Casimir inequalities for a spin-(½, ½, 1) Heisenberg strip with three sites, one triangle and three squares per cell

Each cell n ∈ ℤ has spins aₙ, bₙ and cₙ of lengths ½, ½ and 1 (ħ = 1), and

H = Σₙ [2 (aₙ·bₙ + aₙ·cₙ + bₙ·cₙ + cₙ·aₙ₊₂) + aₙ·bₙ₊₁ + cₙ·aₙ₊₁].

Bound the ground-state energy per cell, e, in exact rationals by adding angular momenta.

Bounds and percentage ranges are rounded outwards (lower ends down, upper ends up), but a fraction's decimal after ≈ is rounded to the nearest. The gap and percentages come from the printed bounds.

Averaged over n, let x = ⟨aₙ·bₙ⟩, y = ⟨aₙ·cₙ⟩, z = ⟨aₙ·bₙ₊₁⟩, u = ⟨bₙ·cₙ⟩, v = ⟨cₙ·aₙ₊₁⟩ and w = ⟨cₙ·aₙ₊₂⟩, so that e = 2x + 2y + z + 2u + v + 2w. A block here is two groups of spins, with one coupling inside each and one between them. The pairs in a group of total length A add up to [A(A + 1) − Σs(s + 1)]/2, and groups of lengths A ≥ B have a scalar product in [−B(A + 1), AB]. A block's lowest level is a linear inequality on the means, and a linear program combines these.

Single bonds give x ≥ −3/4, y ≥ −1, z ≥ −3/4, u ≥ −1, v ≥ −1 and w ≥ −1, so e ≥ −3/2 − 2 − 3/4 − 2 − 1 − 2 = −37/4 = −9.25.

Blocks of three spins:
- With a₁ + b₁ of length 0 or 1, c₁·(a₁ + b₁) + 2 a₁·b₁ is at least 0 − 3/2 = −3/2 or −2 + 1/2 = −3/2, so 2x + y + u ≥ −3/2 (the last optimum had −7/2).
- a₃·(c₁ + c₃) ≥ −½×(2 + 1), so y + w ≥ −3/2 (was −2).
- b₂·(a₁ + c₂) ≥ −½×(3/2 + 1), so z + u ≥ −5/4 (was −7/4).
- a₃·(c₁ + c₂) ≥ −½×(2 + 1), so v + w ≥ −3/2 (was −2).
Then e = (2x + y + u) + (y + w) + (z + u) + (v + w) ≥ −3/2 − 3/2 − 5/4 − 3/2 = −23/4 = −5.75. An optimal point is x = 0, y = −3/4, z = −1/2, u = −3/4, v = −3/4, w = −3/4.

Blocks of up to four spins:
- With a₁ + c₁ of length ½ or 3/2, 3 b₁·(a₁ + c₁) + a₁·c₁ is at least −9/4 − 1 = −13/4 or −15/4 + 1/2 = −13/4, so 3x + y + 3u ≥ −13/4.
- a₃·(c₁ + c₃ + b₄) ≥ −½×(5/2 + 1), so y + z + w ≥ −7/4 (was −2).
- a₃·(c₁ + c₂ + c₃) ≥ −½×(3 + 1), so y + v + w ≥ −2 (was −9/4).
- a₃·(c₁ + c₂ + b₄) ≥ −½×(5/2 + 1), so z + v + w ≥ −7/4 (was −2).
Then e = (2/3)(3x + y + 3u) + (1/3)(y + z + w) + (1/3)(y + v + w) + (2/3)(y + w) + (2/3)(z + v + w) ≥ −13/6 − 7/12 − 2/3 − 1 − 7/6 = −67/12 ≈ −5.5833. An optimal point is x = 1/12, y = −1/2, z = −1/4, u = −1, v = −1/2, w = −1. Such blocks of five or six gain nothing in x, y, z, u, v and w alone.

Bring in the uncoupled p = ⟨bₙ·aₙ₊₂⟩, which must cancel in the end:
- With b₁ + c₁ of length ½ or 3/2, (a₁ + a₃)·(b₁ + c₁) + b₁·c₁ is at least −1 − 1 = −2 or −5/2 + 1/2 = −2, so x + y + u + w + p ≥ −2.
- a₃·(c₁ + c₂ + c₃ + b₄) ≥ −½×(7/2 + 1), so y + z + v + w ≥ −9/4.
- b₁·a₃ ≤ ½×½, so p ≤ 1/4.
Then e = (1/3)(3x + y + 3u) + (x + y + u + w + p) + (2/3)(y + z + v + w) + (1/3)(z + v + w) − p ≥ −13/12 − 2 − 3/2 − 7/12 − 1/4 = −65/12 ≈ −5.4167. An optimal point is x = −1/12, y = −1/2, z = −5/12, u = −5/6, v = −1/2, w = −5/6, p = 1/4.

Bring in the uncoupled q = ⟨bₙ·aₙ₊₁⟩ and r = ⟨aₙ·aₙ₊₂⟩, which must cancel in the end:
- With b₁ + c₁ of length ½ or 3/2, 3 (b₁ + c₁)·(a₁ + a₂ + a₃) + 5 b₁·c₁ is at least −15/4 − 5 = −35/4 or −45/4 + 5/2 = −35/4, so 3x + 3y + 5u + 3v + 3w + 3p + 3q ≥ −35/4.
- (a₁ + b₁ + c₁ + a₃)² ≥ 3/4 (spin ½ or more) puts its six pairs' sum at or above (3/4 − 3×3/4 − 2)/2, so x + y + u + w + p + r ≥ −7/4.
- With a₁ + c₁ of length ½ or 3/2, (a₁ + c₁)·(b₁ + a₃) + a₁·c₁ is at least −1 − 1 = −2 or −5/2 + 1/2 = −2, so x + y + u + w + r ≥ −2.
- With a₁ + b₁ of length 0 or 1, −2 a₃·(a₁ + b₁) + a₁·b₁ is at least 0 − 3/4 = −3/4 or −1 + 1/4 = −3/4, so x − 2p − 2r ≥ −3/4.
- With a₁ + b₂ of length 0 or 1, −2 a₃·(a₁ + b₂) + a₁·b₂ is at least 0 − 3/4 = −3/4 or −1 + 1/4 = −3/4, so z − 2q − 2r ≥ −3/4.
Then e = (7/46)(2x + y + u) + (3/23)(3x + 3y + 5u + 3v + 3w + 3p + 3q) + (5/23)(x + y + u + w + p + r) + (18/23)(x + y + u + w + r) + (7/23)(x − 2p − 2r) + (21/46)(y + z + v + w) + (9/46)(z + u) + (7/46)(z + v + w) + (9/46)(z − 2q − 2r) ≥ −21/92 − 105/92 − 35/92 − 36/23 − 21/92 − 189/184 − 45/184 − 49/184 − 27/184 = −481/92 ≈ −5.2283. An optimal point is x = −9/92, y = −1/2, z = −41/92, u = −37/46, v = −29/46, w = −31/46, p = 1/4, q = 7/92, r = 7/92.

All two-group blocks of up to six among nine consecutive spins (ordered a₁, b₁, c₁, a₂, …), with 24 unknowns, give e ≥ −4.9102 from 19 inequalities, a separate certificate that is not printed. The uncoupled p, q and r were picked with hindsight, by trying subsets of the means in this program's certificate.

From above, take products of blocks in which two groups at full length are coupled to their least total spin. The projection theorem gives the moments, and a bond between blocks has their product. Periods of 1, 2 and 3 cells were searched.
- Single spins, repeated every cell: point a₁, b₁ up and c₁ down. Then x = 1/4, y = −1/2, z = 1/4, u = −1/2, v = −1/2 and w = −1/2, so e ≤ −11/4 = −2.75.
- Pairs, repeated every cell: couple c₁ with b₁ to total spin ½, pointing down, so that ⟨b₁·c₁⟩ = −1, ⟨cᶻ₁⟩ = −2/3 and ⟨bᶻ₁⟩ = 1/6; point a₁ up. Then x = 1/12, y = −1/3, z = 1/12, u = −1, v = −1/3 and w = −1/3, so e ≤ −41/12 ≈ −3.4167.
- Up to four spins, repeated every cell: couple b₁ + a₃ (spin 1) with c₁ to a singlet, so that, for example, ⟨b₁·c₁⟩ = −1. Then x = 0, y = 0, z = 0, u = −1, v = 0 and w = −1, so e ≤ −4.

Numerically, locally translation-invariant density matrices on 9 spins certify e ≥ −4.569 (0.4 s for the best cluster tried), and a matrix-product state of bond dimension 32 certifies e ≤ −4.408 (1 s). The gap between the rational bounds −4.9102 (from all two-group blocks) and −4 is 0.910, about 21% of |e| ≈ 4.408. By the numerical bounds, the rational lower bound's own error is 37 to 56% of that gap.

The matrix-product state has x = 0.120, y = −0.471, z = 0.017, u = −0.941, v = −0.471, w = −0.685, p = 0.216, q = 0.150 and r = 0.142 (uncertified). Its excess over −481/92 is the sum of each inequality's slack times its multiplier:

inequality | slack | multiplier | product
2x + y + u ≥ −3/2 | 0.328 | 7/46 | 0.050
3x + 3y + 5u + 3v + 3w + 3p + 3q ≥ −35/4 | 0.622 | 3/23 | 0.081
x + y + u + w + p + r ≥ −7/4 | 0.131 | 5/23 | 0.028
x + y + u + w + r ≥ −2 | 0.165 | 18/23 | 0.129
x − 2p − 2r ≥ −3/4 | 0.154 | 7/23 | 0.047
y + z + v + w ≥ −9/4 | 0.640 | 21/46 | 0.292
z + u ≥ −5/4 | 0.326 | 9/46 | 0.064
z + v + w ≥ −7/4 | 0.611 | 7/46 | 0.093
z − 2q − 2r ≥ −3/4 | 0.183 | 9/46 | 0.036

These products, from the rounded means, add up to 0.820.

With coupling J on the x, y, u and w bonds, e = Jx + Jy + z + Ju + v + Jw. Keep to coupled pairs. Other blocks then matter too:
- a₂·(c₁ + b₃) ≥ −½×(3/2 + 1), so z + v ≥ −5/4.

J | optimal x, y, z, u, v, w | e ≥
0 to 1 | −1/12, −1/2, −1/4, −5/6, −1, −1/2 | −5/4 − (23/12)J
1 to 4 | −1/12, −1/2, −1/4, −5/6, −1/2, −1 | −3/4 − (29/12)J